Which excitation classes a density-matrix bound needs: SiF⁺, (8e, 7o)

The bond length is set to 1.57 Å. H is the Coulomb Hamiltonian of 8 electrons in the 7 natural orbitals of a ¹A₁ CASSCF/cc-pVDZ solution, with 7 inner orbitals (5 a₁, 1 b₁, 1 b₂) kept full. This finite model is defined by its integrals in double precision, and its lower bounds say nothing about the continuum.

Orbitals (C2v labels; main atomic weights; outer means beyond the valence shells):
1 (a₁): σ on F; F 2s 83%
2 (a₁): σ; F 2p 79%, Si 3p 14%
3 (b₁), 4 (b₂): F 2pπ
5 (b₁), 6 (b₂): partly outer F pπ
7 (a₁): partly outer σ

The determinant Φ with occupations |2222000⟩ lies at −388.0937 hartree. E is H's lowest singlet eigenvalue, in millihartree (mEh) from there, and −E will be called the correlation energy. If operators are sorted by whether each index is filled or empty in Φ, which classes tighten the lower bound?

Energy bounds are rounded outwards (lower ones down, upper ones up). The gaps and percentages that follow come from the printed numbers.

⟨H⟩ is linear in the one- and two-electron density matrices (the moments), so its minimum under conditions that every state obeys is a lower bound, here certified in interval arithmetic. The minimizing moments are called the optimum. With annihilators a, occupations n = a†a and their total N, ⟨B†B⟩ ≥ 0 for any linear combination B of monomials aa (D), a†a† (Q) or a†a (G). For aaa (T1) or a†aa (T2), the three-electron terms cancel in ⟨B†B + BB†⟩ ≥ 0. The moments are spin-invariant, and obey the sum rules ⟨X(N − 8)⟩ = ⟨XS_z⟩ = 0 for X = 1 or a†a.

Full CI (142 ¹A₁ functions) gives a state Ψ with the leading weights |2222000⟩ 0.967, |2211110⟩ 0.0069, |2112101⟩ 0.0063, |2121011⟩ 0.0063, |2202200⟩ 0.0040, |2220020⟩ 0.0040 and occupations 1.999, 1.979, 1.977, 1.977, 0.023, 0.023, 0.022. Ψ proves E ≤ −108.167 and is numerically exact, so a lower bound's gap to that is its own slack. DQG gives E ≥ −110.66 in 0.08 s, a gap of 2.493 mEh, or 2.3% of the correlation energy.

Write o for an annihilator on the filled orbitals 1, 2, 3 and 4, and v for one on the empty 5, 6 and 7. The column Φ has ⟨B†B⟩, or ⟨B†B + BB†⟩, in Φ for a monomial B on distinct spin orbitals. Moments are uncertified. Barring one class of monomials from the B of DQG gives:
class | monomials | Φ | E ≥ without it | factor on the gap
oo (D) | C(8,2) = 28 | 1 | −112.74 | ×1.83
ov (D) | 8×6 = 48 | 0 | −110.68 | ×1.01
vv (D) | C(6,2) = 15 | 0 | −112.74 | ×1.83
o†o† (Q) | C(8,2) = 28 | 0 | −118.85 | ×4.29
o†v† (Q) | 8×6 = 48 | 0 | −112.18 | ×1.61
v†v† (Q) | C(6,2) = 15 | 1 | −117.26 | ×3.65
o†o (G) | 8×8 = 64 | 0 | −117.50 | ×3.74
o†v (G) | 8×6 = 48 | 0 | −652 | ×218
v†o (G) | 6×8 = 48 | 1 | −651 | ×218
v†v (G) | 6×6 = 36 | 0 | −114.75 | ×2.64

Without oo, the optimum violates D, for example on orbitals 2 [σ] and 7 [partly outer σ]. Take B₁ = a₂↓a₂↑ and B₂ = a₇↓a₇↑.
rounded mean of | Ψ | optimum
B₁†B₁ = n₂↑n₂↓ | 0.9827 | 0.9831
B₂†B₂ = n₇↑n₇↓ | 0.0044 | 0.0038
B₁†B₂ = a†₂↑a†₂↓a₇↓a₇↑ | −0.0628 | −0.0703
In the last column the cross term's size exceeds the Cauchy–Schwarz limit √(0.9831×0.0038) = 0.0611. For B = B₁ + 11B₂, ⟨B†B⟩ = 0.9831 + 121×0.0038 − 22×0.0703 = −0.1037, against 0.1335 in Ψ.

Without o†o†, the optimum violates Q, for example on orbitals 2 [σ] and 7 [partly outer σ]. Take B₁ = a†₇↑a†₇↓ and B₂ = a†₂↑a†₂↓.
rounded mean of | Ψ | optimum
B₁†B₁ = (1−n₇↑)(1−n₇↓) = 1 − n₇↑ − n₇↓ + n₇↑n₇↓ | 0.9824 | 0.9822
B₂†B₂ = (1−n₂↑)(1−n₂↓) = 1 − n₂↑ − n₂↓ + n₂↑n₂↓ | 0.0042 | 0.0026
B₁†B₂ = a₇↓a₇↑a†₂↑a†₂↓ = a†₂↑a†₂↓a₇↓a₇↑ | −0.0628 | −0.0717
In the last column the cross term's size exceeds the Cauchy–Schwarz limit √(0.9822×0.0026) = 0.0505. For B = B₁ + 10B₂, ⟨B†B⟩ = 0.9822 + 100×0.0026 − 20×0.0717 = −0.1918, against 0.1464 in Ψ.

Without o†v, the optimum violates G, for example on orbitals 2 [σ], 3 [F 2pπ], 5 [partly outer F pπ] and 7 [partly outer σ]. Take B₁ = a†₇↓a₂↓, B₂ = a†₅↓a₃↓ and B₃ = a†₂↑a₇↑.
rounded mean of | Ψ | optimum
B₁†B₁ = n₂↓(1−n₇↓) = n₂↓ − n₂↓n₇↓ | 0.989 | 0.921
B₂†B₂ = n₃↓(1−n₅↓) = n₃↓ − n₃↓n₅↓ | 0.988 | 0.921
B₃†B₃ = (1−n₂↑)n₇↑ = n₇↑ − n₂↑n₇↑ | 0.010 | 0.079
B₁†B₂ = a†₂↓a₇↓a†₅↓a₃↓ = −a†₂↓a†₅↓a₇↓a₃↓ | −0.009 | −0.001
B₁†B₃ = a†₂↓a₇↓a†₂↑a₇↑ = a†₂↑a†₂↓a₇↓a₇↑ | −0.063 | −0.268
B₂†B₃ = a†₃↓a₅↓a†₂↑a₇↑ = −a†₂↑a†₃↓a₇↑a₅↓ | 0.045 | 0.268
For B = B₁ − B₂ + 3B₃, the last column gives ⟨B†B⟩ = 0.921 + 0.921 + 9×0.079 + 2×0.001 − 6×0.268 − 6×0.268 = −0.661, against 1.437 in Ψ.

Now add one three-index class to DQG. An eigenvalue is the least value of a condition's mean square over B with coefficients of norm 1, here at the DQG optimum (– if above −10⁻⁵).
class | monomials | Φ | eigenvalue | E ≥ | gap closed
ooo (T1) | C(8,3) = 56 | 1 | – | −110.66 | 0%
oov (T1) | C(8,2)×6 = 168 | 0 | −0.00045 | −110.37 | 12%
ovv (T1) | 8×C(6,2) = 120 | 0 | −0.00016 | −110.58 | 3.2%
vvv (T1) | C(6,3) = 20 | 1 | – | −110.66 | 0%
o†oo (T2) | 8×C(8,2) = 224 | 0 | −0.00020 | −110.51 | 6.0%
o†ov (T2) | 8×8×6 = 384 | 0 | −0.00030 | −110.156 | 20%
o†vv (T2) | 8×C(6,2) = 120 | 1 | – | −110.66 | 0%
v†oo (T2) | 6×C(8,2) = 168 | 1 | – | −110.66 | 0%
v†ov (T2) | 6×8×6 = 288 | 0 | −0.00005 | −110.65 | 0.4%
v†vv (T2) | 6×C(6,2) = 90 | 0 | – | −110.66 | 0%

Within o†ov, the DQG optimum violates T2, for example on orbitals 1 [σ on F] and 5 [partly outer F pπ]. For B = a†₁↓a₅↑a₁↑ (braces are anticommutators), {B†, B} = n₁↑(1−n₁↓)n₅↑ + (1−n₁↑)n₁↓(1−n₅↑) = n₁↓ − n₁↑n₁↓ + n₁↑n₅↑ − n₁↓n₅↑ has the mean 0.00005 in Ψ, but −0.00012 in that optimum. Alone, this inequality gives E ≥ −110.60, closing 2.4% of the gap.

Two classes in the same B also bring their cross terms. The best six of the 21 pairs within T1 or T2:
pair | their separate shares | E ≥ | gap closed
o†oo with v†ov | 6.0% and 0.4% | −109.866 | 32%
o†ov with v†oo | 20% and 0% | −109.892 | 31%
o†ov with v†vv | 20% and 0% | −109.938 | 29%
o†ov with v†ov | 20% and 0.4% | −110.110 | 22%
o†oo with o†ov | 6.0% and 20% | −110.134 | 21%
o†ov with o†vv | 20% and 0% | −110.155 | 20%

Across o†oo and v†ov, the DQG optimum violates T2, for example on orbitals 1 [σ on F], 2 [σ] and 7 [partly outer σ]. Take B₁ = a†₂↓a₂↑a₁↑, B₂ = a†₇↓a₇↑a₁↑ and B₃ = a†₁↓a₂↑a₁↑.
rounded mean of | Ψ | DQG
{B₁†, B₁} = n₁↑n₂↑(1−n₂↓) + (1−n₁↑)(1−n₂↑)n₂↓ = n₂↓ + n₁↑n₂↑ − n₁↑n₂↓ − n₂↑n₂↓ | 0.00651 | 0.00713
{B₂†, B₂} = n₁↑n₇↑(1−n₇↓) + (1−n₁↑)(1−n₇↑)n₇↓ | 0.00660 | 0.00712
{B₃†, B₃} = n₁↑(1−n₁↓)n₂↑ + (1−n₁↑)n₁↓(1−n₂↑) | 0.00009 | 0.00008
{B₁†, B₂} = [n₁↑ + (1−n₁↑)]a†₂↑a†₇↓a₇↑a₂↓ = a†₂↑a†₇↓a₇↑a₂↓ | −0.00595 | −0.00616
{B₁†, B₃} = −[n₁↑n₂↑ − (1−n₁↑)(1−n₂↑)]a†₁↓a₂↓ = (1 − n₁↑ − n₂↑)a†₁↓a₂↓ | −0.00020 | −0.00024
{B₂†, B₃} = [n₁↑ + (1−n₁↑)]a†₁↓a†₇↑a₇↓a₂↑ = a†₁↓a†₇↑a₇↓a₂↑ | 0.00042 | 0.00071
For B = 2B₁ + 3B₂ − 10B₃, the last column gives ⟨B†B + BB†⟩ = 4×0.00713 + 9×0.00712 + 100×0.00008 − 12×0.00616 + 40×0.00024 − 60×0.00071 = −0.00632, against 0.00584 in Ψ. Alone, this 3×3 block gives E ≥ −110.64, closing 0.8% of the gap.

Across o†ov and v†oo, the DQG optimum violates T2, for example on orbitals 1 [σ on F], 3, 4 [F 2pπ] and 5, 6 [partly outer F pπ]. Take B₁ = a†₅↑a₄↑a₁↑, B₂ = a†₅↓a₄↓a₁↑ and B₃ = a†₃↑a₆↑a₁↑.
rounded mean of | Ψ | DQG
{B₁†, B₁} = n₁↑n₄↑(1−n₅↑) + (1−n₁↑)(1−n₄↑)n₅↑ = n₅↑ + n₁↑n₄↑ − n₁↑n₅↑ − n₄↑n₅↑ | 0.97878 | 0.97787
{B₂†, B₂} = n₁↑n₄↓(1−n₅↓) + (1−n₁↑)(1−n₄↓)n₅↓ | 0.97874 | 0.97766
{B₃†, B₃} = n₁↑(1−n₃↑)n₆↑ + (1−n₁↑)n₃↑(1−n₆↑) | 0.00187 | 0.00148
{B₁†, B₂} = −[n₁↑ + (1−n₁↑)]a†₄↑a†₅↓a₅↑a₄↓ = −a†₄↑a†₅↓a₅↑a₄↓ | −0.00076 | −0.00101
{B₁†, B₃} = −[n₁↑ + (1−n₁↑)]a†₃↑a†₄↑a₆↑a₅↑ = −a†₃↑a†₄↑a₆↑a₅↑ | −0.03600 | −0.03667
{B₂†, B₃} = −[n₁↑ + (1−n₁↑)]a†₃↑a†₄↓a₆↑a₅↓ = −a†₃↑a†₄↓a₆↑a₅↓ | 0.01072 | 0.01298
For B = 2B₁ − B₂ + 54B₃, the last column gives ⟨B†B + BB†⟩ = 4×0.97787 + 0.97766 + 2916×0.00148 + 4×0.00101 − 216×0.03667 − 108×0.01298 = −0.11370, against 1.41606 in Ψ. Alone, this 3×3 block gains next to nothing.

From the best pair, classes are added according to the eigenvalue that they expose at the last optimum.
added | eigenvalue | spin-adapted operators | E ≥ | gap over −E | DQG gap closed | seconds
o†oo, v†ov | −0.00042 | 196 | −109.866 | 1.6% | 32% | 0.1
o†vv | −0.00018 | 244 | −109.511 | 1.2% | 46% | 0.2
o†ov | −0.00034 | 388 | −108.675 | 0.47% | 80% | 0.3
v†oo | −0.00014 | 454 | −108.494 | 0.30% | 87% | 0.5
v†vv | −0.00011 | 490 | −108.433 | 0.25% | 89% | 0.6
ooo, oov, ovv, vvv | not calculated | 637 | −108.433 | 0.25% | 89% | 1.0

With 31% of the operators, o†oo and v†ov bring 36% of what all of T1 and T2 bring.